Grand potential of free fermions on a three-dimensional net with coordination 5 and 6 at T = 1/2

The infinite net has sites A, B, C and D in each cell (r₁,r₂,r₃). The bonds are A–B, A–C, A–C(0,1,0), A–C(0,0,−1), A–D(1,0,0), A–D(1,0,−1), B–C, B–D, B–D(0,1,0), B–D(0,0,−1), C–D and their translates, where a bare letter means cell 0. Spinless fermions hop with the one-particle matrix h, whose elements are −1 on every bond, with site energies 2 measured from the chemical potential. With Boltzmann's constant 1, bound W = 1 − T ln 2 − Ω, where Ω is the grand potential per site.

Bounds are rounded outwards (lower ones down, upper ones up), and the gaps between them come from the printed numbers.

Over h's eigenvalues ε, Ω = ⟨ε⟩/2 − T⟨ln 2cosh(ε/2T)⟩. So W is the mean of g(x) = (1/2) ln cosh(√x) over the spectrum of x = h². As a sum of T ln(1 + x/ν²) over Matsubara frequencies ν, g has derivatives of alternating sign. The largest absolute row sum of h is 8, so x ≤ 64.

Summing the squares in a row of hᵏ gives the diagonal of h²ᵏ.
At A and D, h²: 2² + 6×1² = 10; h⁴: 10² + 4×4² + 2×3² + 6×2² + 12×1² = 218; h⁶: 42² + 2×25² + 24² + 23² + 19² + 18² + 3×11² + 3×10² + 5×6² + 4×5² + 6×4² + 8×3² + 17×2² + 9×1² = 5992.
At B and C, h²: 2² + 5×1² = 9; h⁴: 9² + 2×4² + 2×3² + 4×2² + 14×1² = 161; h⁶: 34² + 24² + 23² + 19² + 18² + 11² + 2×10² + 9² + 5×6² + 2×5² + 7×4² + 8×3² + 12×2² + 21×1² = 3831.

For k = 0, 1, …, the moments mₖ = ⟨xᵏ⟩ begin 1, 19/2, 379/2, 9823/2, 293035/2, 9554939/2, 331105663/2, 11985575957/2. The means of (64 − x)xᵏ begin 109/2, 837/2, 14433/2, 335637/2, 9199301/2, 280410433/2.

A Gauss, Radau or Lobatto rule replaces the spectrum by a few weighted nodes with the same moments up to order K, fixing none, one or both ends of x's range as nodes. The others are the roots of a polynomial that is orthogonal under the weight which vanishes at those ends. The rule integrates a Hermite interpolant of g, whose remainder has one sign, so rules with a node at 0 give lower bounds and the others upper bounds.
K = 1: Lobatto gives (109/128) g(0) + (19/128) g(64), so W ≥ 0.542.
   Gauss gives g(19/2), so W ≤ 1.196.
K = 2: Radau gives (397/758) g(0) + (361/758) g(379/19), so W ≥ 0.898.
   Radau gives 0.9677 g(837/109) + 0.03233 g(64) ≈ 1.0073 + 0.1181, so W ≤ 1.126.
K = 3: Lobatto gives 0.4723 g(0) + 0.5191 g(4811/279) + 0.008583 g(64) ≈ 0 + 0.898 + 0.031, so W ≥ 0.929.
   Gauss, from the roots of 397x² − 12445x + 42996, gives 0.76338 g(3.9535) + 0.23662 g(27.394) ≈ 0.5015 + 0.5372, so W ≤ 1.039.
K = 4: Radau, from the roots of 3583x² − 153729x + 1214078, gives 0.3563 g(0) + 0.51735 g(10.436) + 0.1263 g(32.47) ≈ 0 + 0.6567 + 0.3161, so W ≥ 0.972.
   Radau, from the roots of 72719x² − 2042001x + 6051390, gives 0.71730 g(3.3672) + 0.280205 g(24.7135) + 0.0024976 g(64) ≈ 0.41855 + 0.59938 + 0.00912, so W ≤ 1.028.
K = 5: Lobatto, from the roots of x² − 39.324x + 277.09, gives 0.3305 g(0) + 0.51107 g(9.198) + 0.15766 g(30.13) + 0.00077422 g(64) ≈ 0 + 0.598 + 0.378 + 0.003, so W ≥ 0.979.
   Gauss, from the roots of 2595786x³ − 142209979x² + 1846248361x − 3339771348, gives 0.58744 g(2.1515) + 0.34105 g(16.592) + 0.071508 g(36.04) ≈ 0.2425 + 0.5765 + 0.1899, so W ≤ 1.009.

Gaps are relative to the last row's midpoint, W ≈ 0.997, and some odd K are skipped.
K | W ≥ | W ≤ | gap/W
6 | 0.990 | 1.006 | 1.6%
7 | 0.9919 | 1.0009 | 0.90%
8 | 0.9950 | 1.0000 | 0.50%
10 | 0.9965 | 0.9982 | 0.17%
12 | 0.99695 | 0.99752 | 0.057%
14 | 0.99710 | 0.99730 | 0.020%
These rules and 14 exact moments took 0.6 s. The high-temperature series begins 19/8 − 379/48 + 9823/180 − 996319/2016 ≈ −445.2, with growing terms. At K = 8, knowing only x ≤ 128 gives W ≤ 1.0005, and having no ceiling W ≤ 1.0009, which multiply the gap by 1.1 and 1.2.

Now reverse the hopping's sign on the A–D(1,0,−1) bonds.
At A and D, h²: 2² + 6×1² = 10; h⁴: 10² + 4×4² + 2×3² + 3×2² + 12×1² = 206; h⁶: 42² + 23² + 22² + 2×21² + 19² + 16² + 3×10² + 6×6² + 4×5² + 4² + 4×3² + 15×2² + 16×1² = 5020.
At B and C, h²: 2² + 5×1² = 9; h⁴: 9² + 2×4² + 2×3² + 3×2² + 14×1² = 157; h⁶: 34² + 23² + 22² + 19² + 16² + 2×10² + 9² + 6×6² + 2×5² + 5×4² + 4×3² + 8×2² + 26×1² = 3507.
The moments become 1, 19/2, 363/2, 8527/2, 220971/2, 6074939/2, …, first differing at m₂. With the same K for both models, it takes K = 9 to prove that this lowers Ω, by W ≥ 0.9992 against the old bound, W ≤ 0.9984.